The order of the low levels of ON¹³⁺ at R = 1 bohr

Two electrons move in the continuum around fixed nuclei: O and N are a distance R apart, where R = 1. In atomic units Ĥ = h₁ + h₂ + 1/r₁₂, with h = −∇²/2 − 8/r_O − 7/r_N. Energies omit the nuclear repulsion, 56/1 = 56. The point group is C∞v, of whose rotations about the z axis only multiples of 45° are used to sort the states. Levels are numbered 1¹Σ⁺, 2¹Σ⁺, … in each sector. How much of their order can be proved?

Bounds are rounded outwards (lower ones down, upper ones up). Gaps come from the printed numbers.

The states of h below −7.6 are counted by the eigenvalues above 1 of its Birman–Schwinger kernel. Expanding that in 1300 Sturmians, with a bound on the rest, shows that eigenvalue number 18 is at most 0.969, so there are only 17: 7×σ + 4×π + δ. Gaussian orbitals |i⟩ approximate those, and 4×σ + 2×π more allow for correlation. Bounds on their residuals prove h ≥ Σ eᵢ|i⟩⟨i| − 7.6(1 − P), where P projects on all 25. These are the main ones used below, with their radius about the centre of charge, their mean inverse distance from each kind of centre (which shows where they sit) and their e:

orbital | √⟨r²⟩ | ⟨1/r_O⟩ | ⟨1/r_N⟩ | e
1σ | 0.507 | 7.98 | 1.01 | −39.048
2σ | 0.574 | 1.03 | 6.96 | −32.564
3σ | 0.524 | 2.09 | 1.92 | −17.141
1π | 0.701 | 1.79 | 1.30 | −15.186
4σ | 0.97 | 2.06 | 0.82 | −13.199
2π | 0.83 | 1.40 | 1.65 | −12.404
5σ | 1.1 | 0.87 | 1.86 | −11.793

Without repulsion a configuration has its bare energy, the sum of its e. A state with an electron outside P is only known to lie above −39.048 − 7.6 = −46.648, a ceiling on every bound from these orbitals. Bazley's projection restores part of the repulsion: by Cauchy–Schwarz, 1/r₁₂ is at least the operator that is (Q r₁₂ Q)⁻¹ on a set Q of configurations and 0 elsewhere, so that replacement lowers every level. Here Q holds all 625 products, and the true Ĥ in the same space gives upper bounds (7.1 s). Each gap is relative to the level's distance below the one-electron ion at −39.032.

level | leading configuration (uncertified) | its bare energy | lower | upper | gap
1¹Σ⁺ | (1σ)² 99% | −39.048 − 39.048 = −78.096 | −73.807 | −73.229 | 1.7%
1³Σ⁺ | 1σ 2σ over 99% | −39.048 − 32.564 = −71.612 | −70.590 | −70.566 | 0.076%
2¹Σ⁺ | 1σ 2σ over 99% | −39.048 − 32.564 = −71.612 | −70.573 | −70.542 | 0.098%
3¹Σ⁺ | (2σ)² 99% | −32.564 − 32.564 = −65.128 | −61.359 | −60.916 | 2.0%
2³Σ⁺ | 1σ 3σ over 99% | −39.048 − 17.141 = −56.189 | −54.534 | −54.474 | 0.39%
4¹Σ⁺ | 1σ 3σ 98% | −39.048 − 17.141 = −56.189 | −54.314 | −54.163 | 1.0%
1³Π | 1σ 1π 97% | −39.048 − 15.186 = −54.234 | −52.722 | −52.663 | 0.43%
1¹Π | 1σ 1π 94% | −39.048 − 15.186 = −54.234 | −52.632 | −52.540 | 0.68%
3³Σ⁺ | 1σ 4σ 90% | −39.048 − 13.199 = −52.247 | −50.722 | −50.646 | 0.65%
5¹Σ⁺ | 1σ 4σ 73% | −39.048 − 13.199 = −52.247 | −50.589 | −50.458 | 1.1%
2³Π | 1σ 2π 96% | −39.048 − 12.404 = −51.452 | −50.177 | −50.088 | 0.80%
2¹Π | 1σ 2π 94% | −39.048 − 12.404 = −51.452 | −50.082 | −49.934 | 1.4%
4³Σ⁺ | 1σ 5σ 90% | −39.048 − 11.793 = −50.841 | −49.983 | −49.935 | 0.44%

The same calculation puts every other level at −49.917 or above, so exactly 5·1 + 2·2 + 4·3 + 2·6 = 33 states lie lower, counting each level's spin and spatial degeneracy. The proved order is 1¹Σ⁺ < {1³Σ⁺, 2¹Σ⁺} < 3¹Σ⁺ < 2³Σ⁺ < 4¹Σ⁺ < 1³Π < 1¹Π < 3³Σ⁺ < 5¹Σ⁺ < 2³Π < {2¹Π, 4³Σ⁺}, with overlapping enclosures in braces.

Separate Temple–Lehmann bounds with correlated Gaussians narrow 1¹Σ⁺ to [−73.24926, −73.249115], 1³Σ⁺ to [−70.568099, −70.567934], 2¹Σ⁺ to [−70.54504, −70.54476] and 1³Π to [−52.67541, −52.66972]. That sharpens the order to 1¹Σ⁺ < 1³Σ⁺ < 2¹Σ⁺ < 3¹Σ⁺ < 2³Σ⁺ < 4¹Σ⁺ < 1³Π < 1¹Π < 3³Σ⁺ < 5¹Σ⁺ < 2³Π < {2¹Π, 4³Σ⁺}.

Where one configuration makes up at least half of both a triplet and a singlet of the same symmetry, the best of these enclosures test Hund's rule. The means are those of the pure configuration in each spin:

configuration | levels | ⟨r₁₂⟩ | ⟨1/r₁₂⟩ | singlet − triplet | lower level
1σ 2σ | 1³Σ⁺, 2¹Σ⁺ | 1.01, 1.01 | 1.03, 1.04 | [0.022894, 0.023339] | triplet
1σ 3σ | 2³Σ⁺, 4¹Σ⁺ | 0.686, 0.657 | 1.73, 2.08 | [0.160, 0.371] | triplet
1σ 1π | 1³Π, 1¹Π | 0.740, 0.713 | 1.65, 1.86 | [0.03772, 0.13541] | triplet
1σ 4σ | 3³Σ⁺, 5¹Σ⁺ | 0.726, 0.706 | 1.67, 2.00 | [0.057, 0.264] | triplet
1σ 2π | 2³Π, 2¹Π | 0.970, 0.956 | 1.30, 1.44 | [0.006, 0.243] | triplet